H₂⁺ in a hard spheroid

Let r₁ and r₂ be the distances from z = −1.5 and z = 1.5 on the axis. An electron is kept to r₁ + r₂ < 9, with ψ = 0 on the boundary and H = −½∇² − 1/r₁ − 1/r₂, in atomic units. Enclose E, the lowest level with L_z = 2, in the 3D continuum.

Bounds are rounded outwards (lower ones down, upper ones up), as are the least and greatest ratios before they are added. Gaps come from the printed numbers.

Removing the wall and merging the charges gives E ≥ −2/9.

With ξ, η = (r₁ ± r₂)/3 and ψ = (x + iy)² f(ξ)g(η), 2r₁r₂(H − ε)ψ/ψ = α(ξ) + β(η), where
  αf = (1 − ξ²)f″ − 6ξf′ − (4.5εξ² + 6ξ)f,
  βg = (η² − 1)g″ + 6ηg′ + 4.5εη²g.
For positive f and g that vanish at the wall, min α + min β ≥ 0 proves E ≥ ε, and max α + max β ≤ 0 proves E ≤ ε, since (H − ε)ψ/ψ then has one sign (Barta). Put ξ = 1 + 2t in f and η = 1 − 2t in g, with derivatives in t from now on. When a quotient's numerator and denominator are expanded in t^j(1 − t)^(n − j), it is a weighted mean of the ratios of their coefficients.

At ε = 0.2:
  αf = −(t + t²)f″ − (3 + 6t)f′ − (6.9 + 15.6t + 3.6t²)f, and a finite α needs f″(1) = −(9/2)f′(1),
  f = (1 − t)(68 − 92t + 43t² − 7t³) = 68 − 160t + 135t² − 50t³ + 7t⁴,
  α = (10.8 − 66t + 113.7t² − 39.3t³ − 45.6t⁴ + 25.2t⁵)/(68 − 92t + 43t² − 7t³),
  with ratios 10.8/68 ≈ 0.1588, −12/248 ≈ −0.0484, −42.3/355 ≈ −0.1192, 13.8/250 ≈ 0.0552, 6.9/87 ≈ 0.0793, −1.2/12 ≈ −0.1000.
  βg = −(t − t²)g″ − (3 − 6t)g′ + (0.9 − 3.6t + 3.6t²)g,
  g = 35 + 9t − 8t² − 2t³ + t⁴,
  β = (4.5 + 0.1t + 4.4t² − 12.6t³ + 15.3t⁴ − 10.8t⁵ + 3.6t⁶)/(35 + 9t − 8t² − 2t³ + t⁴),
  with ratios 4.5/35 ≈ 0.1286, 27.1/219 ≈ 0.1237, 72.4/562 ≈ 0.1288, 96/756 ≈ 0.1270, 72.4/562 ≈ 0.1288, 27.1/219 ≈ 0.1237, 4.5/35 ≈ 0.1286.
Since −0.120 + 0.123 > 0, E ≥ 0.2.

At ε = 0.22:
  αf = −(t + t²)f″ − (3 + 6t)f′ − (6.99 + 15.96t + 3.96t²)f,
  f = (1 − t)(43 − 51t + 10t² + 13t³ − 9t⁴ + 2t⁵) = 43 − 94t + 61t² + 3t³ − 22t⁴ + 11t⁵ − 2t⁶,
  α = (−18.57 + 28.21t + 32.78t² − 133.51t³ + 137.83t⁴ − 53.82t⁵ + 3.72t⁶ − 7.92t⁷)/(43 − 51t + 10t² + 13t³ − 9t⁴ + 2t⁵),
  with ratios −18.57/43 ≈ −0.432, −101.78/250 ≈ −0.407, −187.93/607 ≈ −0.310, −196.41/803 ≈ −0.245, −154.16/628 ≈ −0.245, −80.41/291 ≈ −0.276, −21.3/74 ≈ −0.288, −11.28/8 ≈ −1.410.
  βg = −(t − t²)g″ − (3 − 6t)g′ + (0.99 − 3.96t + 3.96t²)g,
  g = 3 + t − t²,
  β = (−0.03 + 3.11t − 7.07t² + 7.92t³ − 3.96t⁴)/(3 + t − t²),
  with ratios −0.03/3 ≈ −0.010, 2.99/13 ≈ 0.230, 2.08/20 ≈ 0.104, 2.99/13 ≈ 0.230, −0.03/3 ≈ −0.010.
Since −0.24 + 0.23 < 0, E ≤ 0.22.

Polynomials fitted to flatten α and β do better, and are checked exactly. Numerical solutions guide the fits and each ε. The ranges are taken at ε ≈ E, and gaps are relative to the rise 0.430 above the free level for charge 2. Degree 2 gave no enclosure.
degree | range of α | range of β | lower | upper | relative gap | seconds
3 | 1.4 | 0.017 | 0.14 | 0.26 | 0.28 | 0.2
4 | 0.25 | 1.0e-4 | 0.202 | 0.226 | 0.056 | 0.2
6 | 0.011 | 3.6e-7 | 0.20768 | 0.20838 | 0.0016 | 0.1
8 | 3.8e-4 | 8.0e-10 | 0.208007 | 0.208033 | 6.0e-5 | 0.1
11 | 3.2e-6 | 1.2e-12 | 0.20801970 | 0.20801992 | 5.1e-7 | 0.2
15 | 5.0e-9 | 3.0e-16 | 0.20801981078 | 0.20801981112 | 7.9e-10 | 0.2
α and β approach the separation constants −0.1321 and 0.1321 (uncertified).

Varying the wall's ξ:
wall's ξ | lower | upper
2.4 | 0.672934 | 0.672935
3 | 0.208019 | 0.208020
3.8 | −0.030115 | −0.030113
4.6 | −0.124875 | −0.124874